Sturmian bounds for H₁₇¹⁶⁺ as a capped octagonal prism

Nuclei 1–8 (charge 1) are at height z = 0.25, 0.65 from the z axis, at azimuths 0°, 45°, …, 315°; nuclei 9–16 (charge 1) are at height z = −0.25, 0.65 from the z axis, at azimuths 0°, 45°, …, 315°; nucleus 17 (charge 1) is at (0,0,0.85). They are held fixed. An electron in ℝ³, at distances r₁, …, r₁₇ from them, has H = −½Δ − 1/r₁ − … − 1/r₁₇ in atomic units. We enclose its ground energy E.

Bounds are rounded outwards (lower ones down, upper ones up), and the ratios Mv/v up for E's lower bound and down for its upper one. Gaps and percentages of −E come from the printed bounds.

The point group C₈v makes the sites within {1–8} and {9–16} equivalent. The table gives the distances Rᵢⱼ, the potential of the other charges Zⱼ, and ⟨H⟩ (rounded up) in each nucleus's own 1s orbital. Distances, overlaps and matrices are shown rounded, but used unrounded.
site | to 1–8 | to 9–16 | to 17 | Σ Zⱼ/Rᵢⱼ | 1s energy
1 | 0.497 (×2), 0.919 (×2), 1.20 (×2), 1.3 | 0.5, 0.705 (×2), 1.05 (×2), 1.30 (×2), 1.39 | 0.885 | 18.8 | −12.4
9 | 0.5, 0.705 (×2), 1.05 (×2), 1.30 (×2), 1.39 | 0.497 (×2), 0.919 (×2), 1.20 (×2), 1.3 | 1.28 | 18.4 | −12.2
17 | 0.885 (×8) | 1.28 (×8) | – | 15.3 | −11.7
Site 1 gives E ≤ −12.4, and merging all 17 units of charge gives E ≥ −144.5.

In the inner product of −½Δ + k²/2, k/rᵢ = Σₙ Pᵢₙ/n, where Pᵢₙ projects on the n² Sturmians of shell n about site i (hydrogen orbitals, all with exponent k). So H ≥ −k²/2 exactly when K = Σ ZᵢPᵢₙ/n is at most k (Birman–Schwinger). Past shell N, replacing 1/n by 1/(N+1) raises K and gives a lower bound on E, while replacing it by 0 gives an upper bound. As Σₙ Pᵢₙ = 1, either leaves a finite matrix.

For N = 1, K ≤ 8.5 + ½Σ ZᵢPᵢ₁, and that sum's nonzero eigenvalues are those of Mᵢⱼ = S(Rᵢⱼ)Zⱼ, with the overlap S(R) = (1+kR)e^(−kR). For a positive v, the top one lies between the least and greatest (Mv)ᵢ/vᵢ (Collatz–Wielandt). At k = 9.2, S(0.497) = 0.057, S(0.5) = 0.056, S(0.705) = 0.011, S(0.885) = 0.0027, S(0.919) = 0.0020, S(1.05) = 0.00070 and the rest are under 0.0005. Here are M, with its columns summed over equivalent sites, and a v:
M | 1–8 | 9–16 | 17 | v | Mv/v
1 | 1.119 | 0.081 | 0.003 | 1 | 1.203
9 | 0.081 | 1.119 | <0.001 | 1 | 1.200
17 | 0.021 | 0.001 | 1 | 1 | 1.023
So K ≤ 8.5 + 1.203/2 ≤ 9.2, and E ≥ −42.32.
For the upper bound, K ≥ Σ ZᵢPᵢ₁. At k = 3.7, S(0.497) = 0.451, S(0.5) = 0.448, S(0.705) = 0.266, S(0.885) = 0.162, S(0.919) = 0.147, S(1.05) = 0.101, S(1.20) = 0.064, S(1.28) = 0.051, S(1.3) = 0.047, S(1.30) = 0.047 and S(1.39) = 0.036. Here are M, with its columns summed over equivalent sites, and a v:
M | 1–8 | 9–16 | 17 | v | Mv/v
1 | 2.370 | 1.312 | 0.162 | 2 | 3.763
9 | 1.312 | 2.370 | 0.051 | 2 | 3.707
17 | 1.295 | 0.405 | 1 | 1 | 4.401
So K reaches 3.707 ≥ 3.7, and E ≤ −6.845.

More shells, with k tuned, give these bounds in interval arithmetic. Only functions invariant under C₈v are needed, as the ground state is positive.
N | functions | tail 17/(N+1) | lower | upper | gap/(−E) | time
1 | 3 | 17/2 | −41.5 | −6.9 | 170% | 20 ms
2 | 11 | 17/3 | −24.5 | −12.1 | 61% | 10 ms
3 | 26 | 17/4 | −21.1 | −16.4 | 23% | 10 ms
4 | 50 | 17/5 | −20.5 | −19.1 | 6.9% | 20 ms
6 | 133 | 17/7 | −20.335 | −20.257 | 0.38% | 30 ms
8 | 276 | 17/9 | −20.324 | −20.304 | 0.098% | 0.1 s
12 | 816 | 17/13 | −20.3191 | −20.3135 | 0.028% | 1.0 s
16 | 1804 | 1 | −20.3179 | −20.3152 | 0.013% | 6.4 s
From N = 8 to 16 the gap falls like N^−2.9. The upper bound passes site 1's −12.4 by N = 3. An uncertified Ritz calculation in 546 Gaussians gives −20.3156.

A cut only misprices the weight beyond it. Here, uncertified, are the N = 16 trial state's weights ⟨Pᵢₙ⟩ in percent, the Gaussians' ⟨1/rᵢ⟩ = −∂E/∂Zᵢ, and the same derivative of the N = 2 lower bound.
site | n=1 | 2 | 3 | 4 | 5 | 6 | n>6 | ⟨1/rᵢ⟩ | at N=2
1 | 7.8 | 23.6 | 32.0 | 23.3 | 10.1 | 2.2 | 1.0 | 1.41 | 2.23
9 | 6.7 | 21.7 | 31.9 | 25.0 | 11.3 | 2.4 | 1.0 | 1.36 | 2.21
17 | 2.1 | 12.0 | 31.6 | 36.4 | 15.3 | 1.5 | 1.1 | 1.14 | 1.84
So ⟨−½Δ⟩ ≈ −20.32 + 8×1.41 + 8×1.36 + 1.14 ≈ 3.0. Cutting only some sites from 12 shells to 2 drops the lower bound from −20.32 to −21.83 for {9–16} (7.4% of −E), −21.71 for {1–8} (6.8%) and −20.54 for {17} (1.1%).

Multiplying every length by t, at N = 12, with the nuclear repulsion U ≥ 156.3/t:
t | E | gap/(−E) | E + U at least
0.25 | [−58.0578, −58.0537] | 0.0071% | 567
0.5 | [−35.6099, −35.6053] | 0.013% | 276
0.75 | [−25.8295, −25.8245] | 0.019% | 182
1 | [−20.3191, −20.3135] | 0.028% | 135
1.25 | [−16.7719, −16.7659] | 0.036% | 108
1.5 | [−14.2930, −14.2863] | 0.047% | 89.9
2 | [−11.0507, −11.0425] | 0.074% | 67.0
E rises with t (Lieb–Simon), so each row's lower bound holds out to the next, starting from −144.5 at t = 0. That keeps E + U above hydrogen's −0.5 for all t ≤ 2.